Smearing bounds for an electron gas in three bands

Point charges Z fill space on a rigid background of charge density −3/(4πr_s³), with Coulomb forces, in Hartree units. We bound the ground-state energy per particle, ε, at r_s = 0.6, 1, 20 and 80.

Species | Fixed share | Z | Principal masses | Statistics
A | 0.1 | 1 | 1, 1, 20 | Fermi, six flavours
B | 0.3 | 1 | 2 | Fermi, eight flavours
C | 0.6 | 1 | 4 | Fermi, four flavours

Bounds are rounded outwards (lower ones down, upper ones up) unless marked ≈, and each species' trial energy is rounded up. Gaps come from the printed numbers.

Following Lieb and Narnhofer, smear each charge over a radius R, with a share Q(y) of it within yR. By Newton's theorem that lowers the repulsion, and with the self-energies Z²α/R added the electrostatic energy is positive. Here α = (1 + ∫₀¹Q²/y² dy)/2. The background costs ZβR²/(2r_s³) more, with β = ∫₀¹y² dQ. The best R = r_s∛(Zα/β) bounds the potential energy by −cZ^(5/3)/r_s, where c = (3/2)∛(α²β).

(a) The density ∝ y²(1 + 4y)(1 − y²) has Q = (42/47)y⁵ + (140/47)y⁶ − (30/47)y⁷ − (105/47)y⁸, so Q²/y² = (1764/2209)y⁸ + (11760/2209)y⁹ + (17080/2209)y¹⁰ − (17220/2209)y¹¹ − (28500/2209)y¹² + (6300/2209)y¹³ + (11025/2209)y¹⁴. Then 2α = 1 + 196/2209 + 1176/2209 + 17080/24299 − 1435/2209 − 28500/28717 + 450/2209 + 735/2209 = 384873/315887, and β = 30/47 + 105/47 − 70/141 − 84/47 = 83/141. So ∛(α/β) = 1.011 and c ≤ 0.9035.

(b) The density ∝ y²(1 + 2y)(1 − y⁴) has Q = (9/10)y⁵ + (3/2)y⁶ − (1/2)y⁹ − (9/10)y¹⁰, so Q²/y² = (81/100)y⁸ + (27/10)y⁹ + (9/4)y¹⁰ − (9/10)y¹² − (78/25)y¹³ − (27/10)y¹⁴ + (1/4)y¹⁶ + (9/10)y¹⁷ + (81/100)y¹⁸. Then 2α = 1 + 9/100 + 27/100 + 9/44 − 9/130 − 39/175 − 9/50 + 1/68 + 1/20 + 81/1900 = 9698033/8083075, and β = 9/14 + 9/8 − 9/22 − 3/4 = 375/616. So ∛(α/β) = 0.9951 and c ≤ 0.9043.

(c) The density ∝ (1 + 4y²)(1 − y⁴) has Q = (105/172)y³ + (63/43)y⁵ − (45/172)y⁷ − (35/43)y⁹, so Q²/y² = (11025/29584)y⁴ + (6615/3698)y⁶ + (27027/14792)y⁸ − (3255/1849)y¹⁰ − (68535/29584)y¹² + (1575/3698)y¹⁴ + (1225/1849)y¹⁶. Then 2α = 1 + 2205/29584 + 945/3698 + 3003/14792 − 3255/20339 − 68535/384592 + 105/3698 + 1225/31433 = 5673570/4494919, and β = 63/172 + 45/43 − 35/172 − 315/473 = 257/473. So ∛(α/β) = 1.051 and c ≤ 0.9006.

The uniform ball has α = β = 3/5 and c = 9/10, the best of these. Ideal Fermi seas, with the masses' geometric mean, bound the kinetic energy by (0.1 × 0.042162 + 0.3 × 0.098255 + 0.6 × 0.12379)/r_s² ≈ 0.10797/r_s². From above, fermions take the best of a Fermi sea, a polarized one and a polarized determinant of Gaussians on a bcc lattice. The species are either mixed but independent, or apart in neutral domains, and the table has each one's energy per particle.

r_s | 0.6 | 1 | 20 | 80
ε ≥, (a) | −1.206 | −0.7956 | −0.04491 | −0.01128
ε ≥, (b) | −1.208 | −0.7964 | −0.04495 | −0.01129
ε ≥, (c) | −1.202 | −0.7927 | −0.04477 | −0.01125
ε ≥, uniform balls | −1.201 | −0.7921 | −0.04474 | −0.01124
A mixed | −0.088 (sea) | −0.0852 (polarized) | −0.01640 (crystal) | −0.00465 (crystal)
B mixed | −0.049 (sea) | −0.0949 (sea) | −0.02348 (crystal) | −0.00668 (crystal)
C mixed | −0.167 (sea) | −0.1829 (sea) | −0.03128 (crystal) | −0.00863 (crystal)
ε ≤, mixed | −0.123 | −0.1467 | −0.02745 | −0.00764
A apart | 0.101 (sea) | −0.0704 (sea) | −0.03094 (crystal) | −0.00946 (crystal)
B apart | 0.128 (sea) | −0.0693 (sea) | −0.03293 (crystal) | −0.00971 (crystal)
C apart | −0.122 (sea) | −0.1896 (sea) | −0.03639 (crystal) | −0.01014 (crystal)
ε ≤, apart | −0.024 | −0.1415 | −0.03480 | −0.00994
best gap/(0.9/r_s) | 72% | 72% | 22% | 12%